A local average in the repulsive lattice gas on the stacked kagome lattice

The infinite stacked kagome lattice has sites A, B and C in each cell (x,y,z). The bonds are A–A(0,0,1), A–B, A–B(−1,0,0), A–C, A–C(0,−1,0), B–B(0,0,1), B–C, B–C(1,−1,0), C–C(0,0,1) and their translates, where a bare letter means cell 0. Each site holds n = 0 or 1 particles. The Boltzmann weight has a factor (1/3)^(nᵢnⱼ) for each bond. Bound ⟨nᵢ⟩ on site B, averaged over the lattice's symmetries, in any periodic Gibbs state.

Bounds are rounded outwards (lower ones down, upper ones up), and the gaps between them come from the printed numbers.

Averaging over lattice symmetries keeps a state Gibbs. In a Gibbs state any finite set of free sites has Boltzmann probabilities given its boundary (the Dobrushin–Lanford–Ruelle equations), but the boundary's distribution is unknown. So any quantity's average lies between its least and greatest conditional mean, and terms that average to zero by symmetry may be added to it first. The tables give these conditional means, with one boundary state for each distinct row of means, and in each ⟨X⟩ is the wanted average.

Let site 0 = A be free, with the boundary 1 = A(0,0,1), 2 = A(0,0,−1), 3 = B, 4 = B(−1,0,0), 5 = C, 6 = C(0,−1,0). Take X = n₀, Y = (n₁ + n₂ + n₃ + n₄ + n₅ + n₆)/6, V = (n₀n₃ + n₀n₄ + n₀n₅ + n₀n₆)/4 and W = (n₃n₅ + n₄n₆)/2. By symmetry ⟨X⟩ = ⟨Y⟩ and ⟨V⟩ = ⟨W⟩.
boundary | odds 0:1 | X | Y | V | W | X − (8/17)(X − Y) | X − (8/19)(X − Y) + (2/15)(V − W)
000000 | 1:1 | 1/2 | 0 | 0 | 0 | 0.265 | 11/38
000001 | 3:1 | 1/4 | 1/6 | 1/16 | 0 | 0.211 | 0.223
000011 | 9:1 | 1/10 | 1/3 | 1/20 | 0 | 107/510 | 0.205
000101 | 9:1 | 1/10 | 1/3 | 1/20 | 1/2 | 107/510 | 0.138
000111 | 27:1 | 1/28 | 1/2 | 3/112 | 1/2 | 0.254 | 0.168
001111 | 81:1 | 1/82 | 2/3 | 1/82 | 1 | 0.320 | 0.156
010000 | 3:1 | 1/4 | 1/6 | 0 | 0 | 0.211 | 0.215
010001 | 9:1 | 1/10 | 1/3 | 1/40 | 0 | 107/510 | 0.202
010011 | 27:1 | 1/28 | 1/2 | 1/56 | 0 | 0.254 | 0.234
010101 | 27:1 | 1/28 | 1/2 | 1/56 | 1/2 | 0.254 | 0.167
010111 | 81:1 | 1/82 | 2/3 | 3/328 | 1/2 | 0.320 | 0.222
011111 | 243:1 | 1/244 | 5/6 | 1/244 | 1 | 0.394 | 0.220
110000 | 9:1 | 1/10 | 1/3 | 0 | 0 | 107/510 | 0.198
110001 | 27:1 | 1/28 | 1/2 | 1/112 | 0 | 0.254 | 0.232
110011 | 81:1 | 1/82 | 2/3 | 1/164 | 0 | 0.320 | 0.289
110101 | 81:1 | 1/82 | 2/3 | 1/164 | 1/2 | 0.320 | 0.222
110111 | 243:1 | 1/244 | 5/6 | 3/976 | 1/2 | 0.394 | 0.287
111111 | 729:1 | 1/730 | 1 | 1/730 | 1 | 0.471 | 0.289
X − (8/17)(X − Y) is least at 000011, 000101 and two other rows, so ⟨X⟩ ≥ 107/510. X − (8/19)(X − Y) + (2/15)(V − W) is greatest at 000000, so ⟨X⟩ ≤ 11/38.

Using every such identity gives a linear program for the boundary states' probabilities. Each row below adds one set of free sites, which replaces any that it contains. Gaps are relative to |⟨nᵢ⟩|, which is 0.231 at the last row's midpoint.
region added | unknowns | ⟨nᵢ⟩ ≥ | ⟨nᵢ⟩ ≤ | gap | time
each single site | 21 | 0.210 | 0.268 | 25% | 0.01 s
B(−1,0,0), A | 176 | 0.218 | 0.248 | 13% | 0.04 s
A, A(0,0,1) | 344 | 0.219 | 0.241 | 9.5% | 0.1 s
C(0,−1,0), B(−1,0,0), A | 604 | 0.220 | 0.239 | 8.2% | 0.3 s
A, B, A(1,0,0) | 1,804 | 0.223 | 0.238 | 6.5% | 5 s

In row 2, the range is [0.004, 0.401] from one region and its own symmetries alone, [0.210, 0.287] with identities between single sites and [0.218, 0.250] with those between pairs. With the weight (1/3)^(nᵢnⱼ) changed to w^(nᵢnⱼ), row 2 gives [0.165, 0.221] at w = 1/8, [0.185, 0.230] at w = 1/5, [0.264, 0.279] at w = 1/2 and [0.319, 0.326] at w = 2/3.